A particle in a convex octagon

The vertices are A(2, 0), B(7, 1), C(9, 2), D(8, 5), E(6, 6), F(1, 5), G(0, 4) and H(0, 1). Bound the lowest eigenvalue λ of the continuum −∇² with hard walls.

Bounds are rounded outwards (lower ones down, upper ones up), and mean energies are rounded up. Gaps and errors come from the printed bounds.

Each side has a linear function d that vanishes on it, and a point's distance from it is d/|∇d|.

side | function | length | value at (4, 3) | length/distance
AB | d₁ = 5y + 2 − x | √26 | 13 | 2
BC | d₂ = 2y + 5 − x | √5 | 7 | 5/7
CD | d₃ = 29 − 3x − y | √10 | 14 | 5/7
DE | d₄ = 18 − x − 2y | √5 | 8 | 5/8
EF | d₅ = x + 24 − 5y | √26 | 13 | 2
FG | d₆ = x + 4 − y | √2 | 5 | 2/5
GH | d₇ = x | 3 | 4 | 3/4
HA | d₈ = x + 2y − 2 | √5 | 8 | 5/8

The area is S = 40, the perimeter P = 24.483, and the last column adds up to Q = 7.8286. As d₁ + d₅ = 26, the inradius is R ≤ 26/(√26 + √26) ≤ 2.550. With j = 2.4048255… the first zero of J₀, the classical inequalities for convex regions give:

name | inequality | bound
Hersch | λ ≥ (π/2R)² | 0.3794
Makai | λ ≥ (πP/4S)² | 0.2310
Faber–Krahn | λ ≥ πj²/S | 0.4542
Pólya–Szegő | λ ≤ j²Q/2S | 0.5660
Pólya | λ ≤ (πP/2S)² | 0.9244

Next, |∇ψ|² = (1/10)(∂xψ − 3∂yψ)² + (1/10)(3∂xψ + ∂yψ)². The longest chords in these directions are (13/8)×(1, −3) (between F and (21/8, 1/8)) and (14/5)×(3, 1) (between H and (42/5, 19/5)). On a chord t×v, the squared derivative along v costs at least π²/t², so λ ≥ π²(32/845 + 5/392) ≥ 0.4996.

Barta's bound is the infimum of −∇²φ/φ for a positive φ. With φ = d₁^0.6 d₂^0.4 d₃^0.9 d₄^0.1 d₅^0.9 d₆^0.1 d₇^0.8 d₈^0.5 that ratio is

6.24/d₁² + 1.2/d₂² + 0.9/d₃² + 0.45/d₄² + 2.34/d₅² + 0.18/d₆² + 0.16/d₇² + 1.25/d₈² − 5.28/(d₁d₂) + 2.16/(d₁d₃) + 1.08/(d₁d₄) + 28.08/(d₁d₅) + 0.72/(d₁d₆) + 0.96/(d₁d₇) − 5.4/(d₁d₈) − 0.72/(d₂d₃) + 0.24/(d₂d₄) + 7.92/(d₂d₅) + 0.24/(d₂d₆) + 0.64/(d₂d₇) − 1.2/(d₂d₈) − 0.9/(d₃d₄) − 3.24/(d₃d₅) + 0.36/(d₃d₆) + 4.32/(d₃d₇) + 4.5/(d₃d₈) − 1.62/(d₄d₅) − 0.02/(d₄d₆) + 0.16/(d₄d₇) + 0.5/(d₄d₈) − 1.08/(d₅d₆) − 1.44/(d₅d₇) + 8.1/(d₅d₈) − 0.16/(d₆d₇) + 0.1/(d₆d₈) − 0.8/(d₇d₈).

Exact Bernstein coefficients on 14 triangles show it to be at least 0.418. At (4, 2.8), where d = (12, 6.6, 14.2, 8.4, 14, 5.2, 4, 7.6), it is 0.4191. This bound is below Faber–Krahn's.

Crouzeix–Raviart elements prove λ₂ ≥ 0.969, so Temple's bound is mean − variance/(0.969 − mean). The trial states are d₁d₂d₃d₄d₅d₆d₇d₈ times a polynomial. The mean energy and variance below belong to the polynomial that is best for Temple, and Rayleigh's upper bound has its own.

degree | terms | mean | variance | Temple | Rayleigh | gap/Rayleigh | time
0 | 1 | 0.5868 | 0.268 | no bound | 0.5868 | – | 6 ms
1 | 3 | 0.5898 | 0.249 | no bound | 0.5845 | – | 8 ms
2 | 6 | 0.5642 | 0.1887 | 0.0980 | 0.5454 | 82% | 10 ms
4 | 15 | 0.5630 | 0.1255 | 0.2538 | 0.5360 | 53% | 20 ms
6 | 28 | 0.5602 | 0.09444 | 0.3291 | 0.5332 | 38% | 30 ms
8 | 45 | 0.5575 | 0.0776 | 0.3689 | 0.53222 | 31% | 70 ms

Lehmann–Goerisch with 1116 quintic finite-element functions gives 0.5313633 ≤ λ ≤ 0.5313641. Measured from the latter, Temple's error at degree 8 is about 190 times Rayleigh's. At B, with 164.7°, ψ grows as r^1.09, but these polynomials as r².